Second-order bounds on the number of promoted electrons in oxygen difluoride

Oxygen difluoride, OF₂, lies in the yz plane, with z pointing from O along the bisector of its two equal bonds. It has O–F = 1.40 Å and ∠FOF = 104°. Ĥ is the Coulomb Hamiltonian of 20 electrons (6 more are frozen) in 12 orbitals: 3a₁² 2b₂² 4a₁² 1b₁² 5a₁² 3b₂² 1a₂² 4b₂² 6a₁² 2b₁² of Hartree–Fock (RHF) in cc-pVDZ, and the 2 virtual combinations closest to the STO-3G space. Its rounded integrals define a finite-basis problem, not the continuum one. Energies are in Eh, with totals counted from E(RHF) = −273.464 Eh. The Fock levels are 3a₁ −1.761 (69% on F), 2b₂ −1.642 (94% on F), 4a₁ −1.287 (60% on O), 1b₁ −0.819 (59% on F), 5a₁ −0.801 (74% on F), 3b₂ −0.799 (69% on F), 1a₂ −0.721 (100% on F), 4b₂ −0.677 (96% on F), 6a₁ −0.649 (65% on F), 2b₁ −0.578 (60% on O), 7a₁ 0.188 (51% on F) and 5b₂ 0.235 (59% on O). Percentages are uncertified weights of orbitals on sets of like atoms and, below, of vectors in excitations i → a of the RHF determinant (only the largest are listed).

ψ is the lowest of 480 ¹A₁ states (in C₂v), and A is the number of promoted electrons, the total occupation of the orbitals that RHF leaves empty. Operators are projected on these states. Enclose ⟨A⟩ in ψ with a width quadratic in the error of the trial states φ: the normalized Møller–Plesset wavefunctions through a given order. A sharp floor under the second level may be used. Bounds are rounded outwards. Widths are taken from the printed bounds; other table entries, intermediate steps and diagnostics use unrounded values.

As exceptions, shares of the width and ratios quoted in the text come from the printed numbers. The bound s on the sine of φ's angle to ψ is rounded up.

The one-electron matrix of A has the rounded eigenvalues 0 (×10), 1 (×2). Filling the unrounded ones from either end with 10 pairs gives A₋ = 0 ≤ A ≤ A₊ = 4. The second ¹A₁ level (34% 4b₂ → 5b₂), rounded down, is β = 0.187. A verified Cholesky factorization of Ĥ − β plus a rank-one term proves that only ψ lies below it (this step needs the whole matrix, and is not timed below). Let E and a be the means in φ, r = (Ĥ − E)φ, σ = ‖r‖ and f = (A − a)φ. By Temple and Eckart, the sine of φ's angle to ψ is at most s = σ/√(σ² + (β − E)²).

For x ⊥ φ, subtracting [Ĥ, |x⟩⟨φ| − |φ⟩⟨x|] from A leaves ⟨A⟩ unchanged since ψ is an eigenstate (the hypervirial theorem). In φ, the mean becomes a′ = a − 2⟨r, x⟩ and the spread ρ = ‖f − Kx‖, where K is Ĥ − E projected off φ. Splitting ψ along and across φ then puts ⟨A⟩ between a′ ∓ 2sρ + s²(A∓ − a′ ∓ 2σ‖x‖), and solving Kx ≈ f removes the term linear in s.

Order 4 has E = −0.1282 and σ = 0.02043, so s = 0.02043/√(0.02043² + 0.3152²) ≈ 0.0647. It has a = 0.1801, ‖f‖ = 0.5822 and ⟨r, f⟩ = −0.00372. On f, K has mean 1.3923 and root mean square 1.4973, so the best multiple is x = (1.3923/1.4973²) f = 0.621 f, with ρ = 0.5822×√(1 − (1.3923/1.4973)²) ≈ 0.214. With x minimizing ρ among m vectors f, Kf, …:
m | ms | ρ | ‖x‖ | a′ | 2sρ | lower | upper
0 | – | 0.582 | 0 | 0.1801 | 0.0753 | 0.10 | 0.28
1 | 2 | 0.214 | 0.362 | 0.1847 | 0.0277 | 0.156 | 0.229
2 | 10 | 0.0908 | 0.458 | 0.1874 | 0.0117 | 0.174 | 0.216
4 | 18 | 0.0380 | 0.495 | 0.1885 | 0.00491 | 0.182 | 0.210
8 | 25 | 0.00671 | 0.518 | 0.1892 | 0.000868 | 0.187 | 0.207
16 | 32 | 0.000152 | 0.520 | 0.1893 | 1.97×10⁻⁵ | 0.188 | 0.206

At m = 8 the bounds are 0.1892 − 0.000868 − 0.00418×(0.189 + 0.021) and 0.1892 + 0.000868 + 0.00418×(3.811 + 0.021). The two terms in ρ are then 8.7% of the width, against 84% at m = 0. The last x is 17% 3b₂ 6a₁ → 7a₁ 5b₂, 11% 4b₂ 6a₁ → 7a₁ 5b₂ and 7.8% RHF, and its largest contributions to a′ − a are 0.0022 (4b₂ 6a₁ → 7a₁ 5b₂), 0.00085 (6a₁² → 5b₂²) and 0.00066 (5a₁ 3b₂² 6a₁ → 7a₁² 5b₂²).

Diagonalization gives 0.18985, from which these errors are counted. Each row uses the first m within 15% of its best width, and the last column divides its width by 0.190, the distance from RHF's 0 to the uncertified true 0.190 (A₋ or A₊ marks a bound no better than that):
φ | dimension | σ | s | error of a | of the last a′ | width at m = 0 | m used | lower | upper | relative width
RHF | 1 | 0.441 | 0.921 | −0.19 | −0.19 | 3.4 | 0 | A₋ | 3.4 | 18
order 1 | 76 | 0.159 | 0.473 | −0.11 | −0.033 | 1.4 | 4 | 0.07 | 1.06 | 5.2
order 2 | 480 | 0.0738 | 0.231 | −0.051 | −0.0078 | 0.59 | 4 | 0.15 | 0.41 | 1.4
order 3 | 480 | 0.0373 | 0.118 | −0.022 | −0.0020 | 0.33 | 8 | 0.183 | 0.243 | 0.32
order 4 | 480 | 0.0204 | 0.0647 | −0.0097 | −0.00058 | 0.18 | 8 | 0.187 | 0.207 | 0.11
order 6 | 480 | 0.00866 | 0.0275 | −0.0017 | −7.0×10⁻⁵ | 0.069 | 16 | 0.1896 | 0.1927 | 0.016
order 8 | 480 | 0.00481 | 0.0153 | −0.00038 | −1.2×10⁻⁵ | 0.038 | 16 | 0.18979 | 0.19074 | 0.0050

For RHF the commutator gains less than 15%. From order 1 to order 8, s falls 31-fold, the plain width 37-fold and the corrected one 1000-fold. Every other configuration has A ≥ 1, so the RHF determinant has a weight of at least 0.80926 in ψ. The largest changes of occupation from RHF are 3b₂ −0.060, 4b₂ −0.026, 6a₁ −0.062, 7a₁ +0.100 and 5b₂ +0.090 (uncertified).

Changing O–F from 1.40 Å, with new orbitals, order 8 gives:
O–F | RHF | range | s | m | ρ | a′ | lower | upper
1.20 Å | 0 | [0, 4] | 0.00082 | 16 | 8.8×10⁻⁶ | 0.0783972 | 0.0783970 | 0.0783998
1.60 Å | 0 | [0, 4] | 0.18 | 8 | 0.017 | 0.37 | 0.35 | 0.50
1.90 Å | 0 | [0, 4] | 0.89 | 4 | 0.16 | 0.8 | A₋ | A₊
2.20 Å | 0 | [0, 4] | 1.00 | 1 | 0.56 | 1.2 | A₋ | A₊

So ⟨A⟩ rises at each step up to 1.60 Å.